Second-order bounds on the C5–C6 spin correlation in the heptatrienyl radical

The heptatrienyl radical, C₇H₉, is the planar all-trans zigzag CH₂–CH–CH–CH–CH–CH–CH₂, numbered 1 to 7 in that order. Its chain bonds lie in the yz plane at ±30° to +y, with the even atoms towards +z, and all its angles are 120°. Its bonds, and their symmetric copies, are C1–C2 = 1.36, C2–C3 = 1.43, C3–C4 = 1.40 and C–H = 1.09 Å. Ĥ is the Coulomb Hamiltonian of 7 π electrons (44 more are frozen) in 7 orbitals: π₁² π₂² π₃² π₄¹ of Hartree–Fock (ROHF) in cc-pVDZ, and the 3 virtual π combinations closest to the STO-3G space. Its rounded integrals define a finite-basis problem, not the continuum one. Energies are in Eh, with totals counted from E(ROHF) = −270.245 Eh. The spin-averaged Fock levels are π₁ −0.466 (25% on C4), π₂ −0.407 (25% each on C2 and C6), π₃ −0.324 (25% on C4), π₄ −0.096 (37% each on C3 and C5), π₅ 0.225 (26% on C4), π₆ 0.339 (25% each on C2 and C6) and π₇ 0.415 (24% on C4). Percentages are uncertified weights of orbitals on atoms and, below, of vectors in excitations i → a of the ROHF determinant (only the largest are listed).

ψ is the lowest of 392 ²A₂ states (in C₂v), and A is the C5–C6 spin correlation, the scalar product of the π spins on the two atoms, averaged over its C₂v images. Operators are projected on these states. Atomic orbitals are the valence STO-3G functions, projected on the active orbitals and Löwdin-orthogonalized. Enclose ⟨A⟩ in ψ with a width quadratic in the error of the trial states φ: configuration interaction truncated by excitation rank. A sharp floor under the second level may be used. Bounds are rounded outwards. Widths are taken from the printed bounds; other table entries, intermediate steps and diagnostics use unrounded values.

As exceptions, shares of the width and ratios quoted in the text come from the printed numbers. The bound s on the sine of φ's angle to ψ is rounded up.

On the ²A₂ states, verified factorizations give A₋ = −0.75 ≤ A ≤ A₊ = 0.25. The second ²A₂ level (41% π₂ → π₄), rounded down, is β = 0.079. A verified Cholesky factorization of Ĥ − β plus a rank-one term proves that only ψ lies below it (this step needs the whole matrix, and is not timed below). Let E and a be the means in φ, r = (Ĥ − E)φ, σ = ‖r‖ and f = (A − a)φ. By Temple and Eckart, the sine of φ's angle to ψ is at most s = σ/√(σ² + (β − E)²).

For x ⊥ φ, subtracting [Ĥ, |x⟩⟨φ| − |φ⟩⟨x|] from A leaves ⟨A⟩ unchanged since ψ is an eigenstate (the hypervirial theorem). In φ, the mean becomes a′ = a − 2⟨r, x⟩ and the spread ρ = ‖f − Kx‖, where K is Ĥ − E projected off φ. Splitting ψ along and across φ then puts ⟨A⟩ between a′ ∓ 2sρ + s²(A∓ − a′ ∓ 2σ‖x‖), and solving Kx ≈ f removes the term linear in s.

CISDTQ has E = −0.0889 and σ = 0.01733, so s = 0.01733/√(0.01733² + 0.1679²) ≈ 0.103. It has a = −0.1331, ‖f‖ = 0.2620 and ⟨r, f⟩ = 0.000102. On f, K has mean 0.46180 and root mean square 0.55103, so the best multiple is x = (0.46180/0.55103²) f = 1.52 f, with ρ = 0.2620×√(1 − (0.46180/0.55103)²) ≈ 0.143. With x minimizing ρ among m vectors f, Kf, …:
m | ms | ρ | ‖x‖ | a′ | 2sρ | lower | upper
0 | – | 0.262 | 0 | −0.1331 | 0.0538 | −0.20 | −0.07
1 | 0.5 | 0.143 | 0.399 | −0.1335 | 0.0293 | −0.170 | −0.099
2 | 1 | 0.0813 | 0.693 | −0.1334 | 0.0167 | −0.157 | −0.112
4 | 2 | 0.0344 | 0.914 | −0.1335 | 0.00706 | −0.148 | −0.122
8 | 3 | 0.00265 | 1.00 | −0.1335 | 0.000544 | −0.141 | −0.128
16 | 4 | 1.34×10⁻⁵ | 1.00 | −0.1335 | 2.74×10⁻⁶ | −0.141 | −0.129

At m = 8 the bounds are −0.1335 − 0.000544 − 0.0105×(0.617 + 0.035) and −0.1335 + 0.000544 + 0.0105×(0.383 + 0.035). The two terms in ρ are then 8.4% of the width, against 83% at m = 0. The last x is 22% π₂ → π₄, 12% π₃ → π₅ and 12% π₄ → π₆, and its largest contributions to a′ − a are −9.7×10⁻⁵ (π₁² π₂ π₃² → π₅² π₆ π₇²), −9.5×10⁻⁵ (π₁² π₂² π₃ → π₅ π₆² π₇²) and −8.1×10⁻⁵ (π₁ π₂² π₃² → π₅² π₆² π₇).

Diagonalization gives −0.1335, from which these errors are counted. Each row uses the first m within 15% of its best width, and the last column divides its width by 0.0694, the distance from ROHF's −0.0641 to the uncertified true −0.1335 (A₋ or A₊ marks a bound no better than that):
φ | dimension | σ | s | error of a | of the last a′ | width at m = 0 | m used | lower | upper | relative width
ROHF | 1 | 0.238 | 0.949 | 0.069 | −0.030 | 1.0 | 0 | A₋ | A₊ | 14
CIS | 13 | 0.219 | 0.902 | 0.028 | 0.00014 | 1.0 | 0 | A₋ | A₊ | 14
CISD | 85 | 0.0921 | 0.497 | 0.013 | 0.00050 | 0.76 | 8 | −0.34 | 0.02 | 5.2
CISDT | 233 | 0.0636 | 0.359 | 0.0016 | −2.8×10⁻⁵ | 0.51 | 8 | −0.24 | −0.06 | 2.6
CISDTQ | 353 | 0.0173 | 0.103 | 0.00033 | 7.2×10⁻⁷ | 0.13 | 8 | −0.141 | −0.128 | 0.19
CISDTQ5 | 389 | 0.00780 | 0.0464 | 2.2×10⁻⁷ | −1.2×10⁻⁶ | 0.052 | 16 | −0.1349 | −0.1326 | 0.033

For ROHF and CIS the commutator gains less than 15%. From CIS to CISDTQ5, s falls 19-fold, the plain width 19-fold and the corrected one 430-fold. The ROHF value, −0.06409, is first excluded by CISDTQ, and CISDTQ5 proves that correlation in this space lowers ⟨A⟩ by 0.0685 to 0.0709. ⟨A⟩ is negative, as CISDT is the first to prove.

Changing C2–C3 from 1.43 Å, with new orbitals, CISDTQ5 gives:
C2–C3 | ROHF | range | s | m | ρ | a′ | lower | upper
1.30 Å | −0.104 | [−0.75, 0.25] | 0.035 | 16 | 1.2×10⁻⁵ | −0.1878 | −0.1886 | −0.1872
1.60 Å | −0.034 | [−0.75, 0.25] | 0.056 | 8 | 0.0017 | −0.0774 | −0.0797 | −0.0761
1.70 Å | −0.023 | [−0.75, 0.25] | 0.057 | 8 | 0.0014 | −0.0548 | −0.0573 | −0.0535

So ⟨A⟩ rises at each step from 1.30 Å to 1.70 Å.